Moment hierarchy for a compass-type model on the bond-decorated body-centred cubic lattice, K = −1

Spins 1/2 with Pauli matrices σ = (X, Y, Z) sit on the infinite body-centred cubic lattice with an extra site on every bond. Its 3D cell has five sites (A, B1 to B4), and B1(0,1,0) is B1 shifted by (0,1,0) cells. Each cell's eight bonds are equivalent, with K = −1: x-bonds A–B1(0,1,0), A–B2, A–B3, A–B4; y-bonds A–B1, A–B2(−1,0,0), A–B3(0,0,−1), A–B4(1,1,1).
H = Σ K σᵞᵢσᵞⱼ counts each bond once. Here γ is the bond's own axis. Bound the ground-state energy per site, e.

Bounds are rounded outwards (lower ones down, upper ones up). Gaps and percentages come from the printed numbers.

Let k be the mean of ⟨σᵞσᵞ⟩ over the bonds. Then e = −1.6 k. A symmetry that permutes the bonds' axes permutes X, Y and Z with them, by a rotation that includes time reversal if the permutation is odd. Squares give a first bound. Products are symmetrized, so that anticommuting strings cancel, and a string outside H is bounded by ±1.
Call A site 0 and B2, B3, B4, B1(0,1,0), B1, B2(−1,0,0), B3(0,0,−1), B4(1,1,1) sites 1 to 8, with T₁ = X₀X₁+X₀X₂+X₀X₃+X₀X₄+Y₀Y₅+Y₀Y₆+Y₀Y₇+Y₀Y₈. For V = −5.7 + T₁,
  0 ≤ V² = 32.49 − 11.4 T₁ + T₁².
On average T₁ = 8k and T₁² ≤ 32, so −91.2 k ≥ −64.49.
Multiplying by 1/57 gives e ≥ −1.1315.

Any state bounds e from above. These repeat a unit along the given cell vectors, perhaps with commuting or disjoint gates on top, so that interval arithmetic can evaluate them on the infinite lattice.
optimized unit | repeated by | e ≤
five unentangled spins | (1,0,0) (0,1,0) (0,0,1) | −0.8 + 10⁻⁶
five spins with 8 commuting gates exp(−iθSᶻSᶻ), one a bond, in local axes | (1,0,0) (0,1,0) (0,0,1) | −0.8827
one 15-site cluster | (1,1,2) (1,0,0) (0,1,−1) | −0.8495
one 15-site cluster joined by three 4-site gates | (1,1,2) (1,0,0) (0,1,−1) | −0.8932

The matrix ⟨P†Q⟩ over any list of operators is positive semidefinite in every state. A ground state averaged over symmetries keeps its energy, so entries can be equated under translations and 48 point operations, and many vanish or coincide by spin symmetries and time reversal. Optimizing over the remaining entries, or moments, is a semidefinite program, whose dual certificate is verified in interval arithmetic. Lists are centred on A and B1, with 1 included, and reach is the sum of an operator's sites' distances from the centre, in bonds. For example, with A, B2, B1, B3 as sites 0 to 3, the matrix's real part includes
P \ Q | X₀ | X₁ | X₃ | iZ₀Y₂
X₀ | 1 | k | k | k
X₁ | k | 1 | ⟨X₁X₃⟩ | 0
X₃ | k | ⟨X₁X₃⟩ | 1 | 0
iZ₀Y₂ | k | 0 | 0 | 1

rung | operators added (how many at each centre) | moments | e ≥ | relative gap to −0.8932 | seconds
1 | X, Y, Z to reach 1 (27+9); H's own bond strings to reach 1 (8+2) | 2 | −1.1314 | 27% | <0.1
2 | X, Y, Z to reach 5 (753+465); H's own bond strings to reach 7 (128+128) | 127 | −1.1314 | 27% | 0.3
3 | other Pauli strings on bonds to reach 9 (2240+1616) | 130 | −0.9923 | 11% | 0.4
4 | products of spins two steps apart to reach 6 (3276+1629) | 458 | −0.9404 | 5.3% | 1
5 | three-spin products to reach 5 (972+1539) | 536 | −0.9208 | 3.1% | 2
6 | products of spins two steps apart to reach 8 (5940+5427); three-spin products to reach 6 (2484+1917) | 923 | −0.9205 | 3.1% | 8
Three-spin products live on connected triples.

Starting from rung 5's −0.9208, each group of operators is either dropped or extended by one shell, and the extensions' gains were used to choose rung 6:
operators | e ≥ if dropped | next reach (how many) | moments | e ≥ if extended
X, Y, Z | −0.9269 | not run | – | –
H's own bond strings | −0.9219 | 9 (280+202) | 743 | −0.9207
other Pauli strings on bonds | −0.9237 | not run | – | –
products of spins two steps apart | −0.9417 | 8 (5940+5427) | 791 | −0.9206
three-spin products | −0.9404 | 6 (2484+1917) | 668 | −0.9205
Dropping products of spins two steps apart costs most, 0.0209 or 76% of that rung's gap. Adding other Pauli strings on bonds gained 0.1391 at first, but only 0.0029 of that is lost by dropping them now.

Rung 6 raises the −1.1315 worked out above to −0.9205, with a separate certificate that isn't printed. So −0.9205 ≤ e ≤ −0.8932, which is 0.0932 to 0.1205 below the unentangled state's −0.8. Diagonalizing 10 sites with periods (1,1,0) (1,0,1) (0,1,1) gives an uncertified −0.9129.